A quantum dot of 17 unit cubes in three layers

Layer 1:
· · A · ·
· B C D ·
· E F · ·
· G · · ·

Layer 2:
· · · · ·
· H I J K
L M N · ·
O P · · ·

Layer 3:
· · · · ·
· Q · · ·
· · · · ·
· · · · ·

Layers are stacked along z, with x to the right and y up the page. Bound the lowest eigenvalue λ of the continuum −∇² in the union of A to Q, with ψ = 0 on its surface. Then bound the probabilities of some well-occupied cubes.

Bounds, including those on probabilities, are rounded outwards (lower ones down, upper ones up). Gaps and the probabilities' ranges come from the printed bounds.

Enlarging the dot lowers λ, so the enclosing 5×4×3 box gives λ ≥ π²(1/25 + 1/16 + 1/9) ≥ 2.108. The ball of the same volume 17, with a radius just under 1.5951, lies lower too (Faber–Krahn), so λ ≥ π²/1.5951² ≥ 3.879. Along a wall-to-wall chord of length ℓ, the kinetic energy is at least π²/ℓ² per unit probability. Summed over the axis-parallel chords through a point, 1/ℓ² is 1/16 + 1/9 + 1/9 = 41/144 in H; 1/9 + 1/9 + 1/9 = 1/3 in B; 1/9 + 1/9 + 1/4 = 17/36 in C and M; 1/16 + 1/4 + 1/4 = 9/16 in I; 1/9 + 1/4 + 1/4 = 11/18 in E, F, N and P; 1/16 + 1/4 + 1 = 21/16 in J; and no less in A, D, G, K, L, O and Q. So λ ≥ 41π²/144 ≥ 2.810.

A plane section, which costs at least its own lowest level (certified separately), can replace two of the chords. Each cube then pays for its section and for the chord normal to it.

normal | sections and their lower bounds | a cheapest cube | λ ≥
x | BEGHMPQ 3.47; ACFIN 4.69; DJ, LO 12.33; K 19.73 | H: 3.47 + π²/16 | 4.08
y | BCDHIJKQ 3.41; EFLMN 4.69; GOP 9.58; A 19.73 | B: 3.41 + π²/9 | 4.50
z | HIJKLMNOP 3.61; ABCDEFG 4.16; Q 19.73 | H: 3.61 + π²/9 | 4.70

The inscribed 2×2×2 box BCEFHIMN gives λ ≤ 3π²/4 ≤ 7.403. A better trial state mixes the normalized ground states of four boxes, each extended by zero: u₁ on BCEFHIMN (2×2×2, level 7.403), u₂ on BCDHIJ (3×1×2, level 13.44), u₃ on BEGHMP (1×3×2, level 13.44) and u₄ on LMOP (2×2×1, level 14.81). Where they overlap, (∫uᵢuⱼ, ∫∇uᵢ·∇uⱼ) is (0.486, 2.94) for u₁u₂ and u₁u₃; (0.0608, −0.150) for u₁u₄; (0.128, 0.598) for u₂u₃; (0.291, 1.77) for u₃u₄. These are rounded to the safe side, and ψ = 10u₁ + u₂ + u₃ + u₄ has ∫ψ² ≥ 124.494 and ∫|∇ψ|² ≤ 901.326, so λ ≤ 7.240.

Hersch's method gives each shared face its own number p, and adds p∫ψ² over that face to the energy on one side and −p∫ψ² on the other, which changes nothing in total. Each cube then separates into intervals with these Robin coefficients at their ends (∞ at walls), and λ is at least the lowest cube's level. The table gives each interval's two coefficients and its ground state, with rounded constants and coordinates measured within the cube, and adds up the exact levels, each rounded down.

cube | x ends: ground state | y | z | level ≥
A | (∞, ∞): sin(πx) | (−3.6, ∞): sinh(3.59(1−y)) | (∞, ∞): sin(πz) | 9.86 − 12.93 + 9.86 = 6.79
B | (∞, −0.3): sin(1.35x) | (−0.2, ∞): sin(1.43(1−y)) | (∞, 0): sin(πz/2) | 1.82 + 2.05 + 2.46 = 6.33
C | (0.3, 2.5): sin(1.31(1−x) + 0.48) | (0.1, 3.6): sin(1.30(1−y) + 0.35) | (∞, 0.2): sin(1.69z) | 1.72 + 1.69 + 2.85 = 6.26
D | (−2.5, ∞): sinh(2.46(1−x)) | (∞, ∞): sin(πy) | (∞, 0.1): sin(1.63z) | −6.08 + 9.86 + 2.66 = 6.44
E | (∞, 0.4): sin(1.79x) | (2.1, 0.2): sin(1.21y + 0.52) | (∞, −0.4): sin(1.26z) | 3.20 + 1.46 + 1.59 = 6.25
F | (−0.4, ∞): sin(1.26(1−x)) | (∞, −0.1): sin(1.50y) | (∞, 0): sin(πz/2) | 1.59 + 2.26 + 2.46 = 6.31
G | (∞, ∞): sin(πx) | (∞, −2.1): sinh(2.03y) | (∞, −0.8): sin(0.759z) | 9.86 − 4.12 + 0.57 = 6.31
H | (∞, 0.1): sin(1.63x) | (−0.2, ∞): sin(1.43(1−y)) | (0, 3.6): cos(1.24z) | 2.66 + 2.05 + 1.53 = 6.24
I | (−0.1, 2.4): sin(1.06(1−x) + 0.42) | (0.3, ∞): sin(1.74(1−y)) | (−0.2, ∞): sin(1.43(1−z)) | 1.12 + 3.03 + 2.05 = 6.20
J | (−2.4, 3.6): sinh(2.39(1−x) + 0.80) | (∞, ∞): sin(πy) | (−0.1, ∞): sin(1.50(1−z)) | −5.73 + 9.86 + 2.26 = 6.39
K | (−3.6, ∞): sinh(3.59(1−x)) | (∞, ∞): sin(πy) | (∞, ∞): sin(πz) | −12.93 + 9.86 + 9.86 = 6.79
L | (∞, −2.7): sinh(2.67x) | (0.9, ∞): sin(1.99(1−y)) | (∞, ∞): sin(πz) | −7.16 + 3.97 + 9.86 = 6.67
M | (2.7, 0.2): sin(1.28x + 0.44) | (1.8, 0.2): sin(1.17y + 0.57) | (0.4, ∞): sin(1.79(1−z)) | 1.64 + 1.35 + 3.20 = 6.19
N | (−0.2, ∞): sin(1.43(1−x)) | (∞, −0.3): sin(1.35y) | (0, ∞): cos(πz/2) | 2.05 + 1.82 + 2.46 = 6.33
O | (∞, −2): sinh(1.92x) | (∞, −0.9): sin(0.542y) | (∞, ∞): sin(πz) | −3.67 + 0.29 + 9.86 = 6.48
P | (2, ∞): sin(2.29(1−x)) | (∞, −1.8): sinh(1.68y) | (0.8, ∞): sin(1.96(1−z)) | 5.23 − 2.82 + 3.83 = 6.24
Q | (∞, ∞): sin(πx) | (∞, ∞): sin(πy) | (−3.6, ∞): sinh(3.59(1−z)) | 9.86 + 9.86 − 12.93 = 6.79

Hence λ ≥ 6.19, set by M, which beats the planes' 4.70. Subdividing tightens this. Each row below uses the optimal p on its grid for the lower bound, and Rayleigh–Ritz with piecewise triquadratic functions for the upper one. Graded parts grow as 1:3:5 from both ends.

parts per side | numbers p | functions | lower | upper | gap/upper | time
1 | 24 | 51 | 6.28 | 6.87 | 8.6% | 20 ms
2 equal | 300 | 703 | 6.45 | 6.77 | 4.7% | 60 ms
4 equal | 2832 | 7071 | 6.59 | 6.74 | 2.2% | 0.6 s
4 graded | 2832 | 7071 | 6.627 | 6.728 | 1.5% | 0.7 s
6 graded | 10044 | 25631 | 6.671 | 6.722 | 0.76% | 4.8 s

Add a potential ±v where the ground state has probability P. As a trial state it gives λ(±v) ≤ λ ± vP, so with λ ≤ 6.722, Hersch's lower bounds on λ(+v) and λ(−v) confine P.

place | v | λ(+v) ≥ | λ(−v) ≥ | proved range of P | best trial state
M | 2 | 6.896 | 6.259 | 8.7% to 23.2% | 15.3%
C | 2 | 6.862 | 6.304 | 7.0% to 20.9% | 13.6%
E | 2 | 6.852 | 6.334 | 6.5% to 19.4% | 12.8%